Stretching zero-point energy of trichloroamine

Consider the 3 bonds of trichloroamine (SMILES ClN(Cl)Cl), leaving out all other motion: 1, 2 and 3 are N–Cl (1.774 Å, a = 1.98 Å⁻¹). With Δrᵢ a bond's extension and aᵢ its Morse parameter, let xᵢ = aᵢΔrᵢ ∈ ℝ, pᵢ = −i∂/∂xᵢ and yᵢ = 1 − exp(−xᵢ). Wilson's kinetic matrix and B3LYP/def2-TZVPP force constants, rounded and without couplings under 0.4%, give symmetric matrices g and f. In cm⁻¹, H = p·gp + y·fy, with

p·gp = 6.61(p₁² + p₂² + p₃²) − 2.9(p₁p₂ + p₁p₃ + p₂p₃),
y·fy = 14100(y₁² + y₂² + y₃²) + 5500(y₁y₂ + y₁y₃ + y₂y₃).

Bound its lowest eigenvalue E. All claims are about this model, not about experiment.

Bounds, including any figure marked "at least" or "at most", are rounded outwards (lower ones down, upper ones up); within lower bounds, ε and d·η/2 are rounded up, and the bonds' energies down, while the full N is shrunk slightly. The percentages below come from the printed numbers.

Uncoupled, each bond would be a Morse oscillator with energy √(gᵢᵢfᵢᵢ) − gᵢᵢ/4, in all 3·303.636 = 910.908. Since |2gᵢⱼpᵢpⱼ| ≤ ε(gᵢᵢpᵢ² + gⱼⱼpⱼ²) for ε = |gᵢⱼ|/√(gᵢᵢgⱼⱼ), and likewise for f, paying for the cross terms leaves the shares (0.56, 0.56, 0.56) of the gᵢᵢ and (0.608, 0.608, 0.608) of the fᵢᵢ. So E ≥ 3·177.21 = 531.63, and with one quantum in bond 1 the next level is at least 880.5.

Completing a square with any vector field F(x) gives p·gp ≥ div F − F·g⁻¹F. Take F = N(y − η) for a matrix N with diagonal d, so that div F = Σdᵢ(1 − yᵢ), and put η = f⁻¹d/2. What remains is a quadratic form, and

E ≥ tr N − d·η/2 whenever f − Nᵀg⁻¹N ⪰ 0.

For N = diag(269.6, 269.6, 269.6) that matrix has the pivots 1560, 1170, 25.6, and E ≥ 808.8 − 2.79. The choice N = √(gf) makes the matrix vanish. Its trace is half the sum of the harmonic frequencies 539.3, 604.9, 604.9, which before their rounding is at least 874.57. It has d = (291.53, 291.53, 291.53) and η = (0.00744, 0.00744, 0.00744), whose unrounded values give d·η/2 ≤ 3.26. A rounded version that passes the test exactly is N = [291.51, −10.93, −10.93; −10.93, 291.51, −10.93; −10.93, −10.93, 291.51], which gives 871.27.

From above, take the product of exp(−bᵢ(1 − mᵢ)xᵢ + bᵢyᵢ), with b = (46.19, 46.19, 46.19) and means ⟨y⟩ = m = (0.00779, 0.00779, 0.00779). Its energy is 454.41 (kinetic) + 454.32 (variances) + 3.57 (m·fm). Ritz's method multiplies it by polynomials in y. Each distance below is to the best opposite bound, 871.31 or 871.52, relative to the anharmonic correction 3.26.

method | bound | distance | time
N diagonal | ≥ 806.01 | 2010% | 20 ms
N full (9 entries) | ≥ 871.31 | 6.4% | 4 ms
degree 0 (1 function) | ≤ 912.3 | 1260% | 20 ms
degree 2 (10 functions) | ≤ 874.5 | 98% | 20 ms
degree 4 (35 functions) | ≤ 871.77 | 14% | 20 ms
degree 6 (84 functions) | ≤ 871.54 | 7.1% | 20 ms
degree 8 (165 functions) | ≤ 871.52 | 6.4% | 30 ms

Temple's inequality, with the variance 10.43 at degree 8 and the next level's bound 880.5, gives E ≥ 870.3. That is no better than the full N. So 871.31 ≤ E ≤ 871.52 for trichloroamine, and the uncoupled value is too high by at least 39.

Relative to the diagonal, bonds 1 and 2 are coupled by −0.219 in g and 0.195 in f, and their y's have correlation −0.191 in the Ritz state. Ignoring it in every pair costs at most 66 from below (N diagonal) and at most 41 from above (a product).

Gaps and ratios use the printed bounds unless stated. Intermediate decimals and uncertified values are each rounded from full precision. The final lower bound is that of the full N, kept to eight decimals. The rounded N that is printed proves less.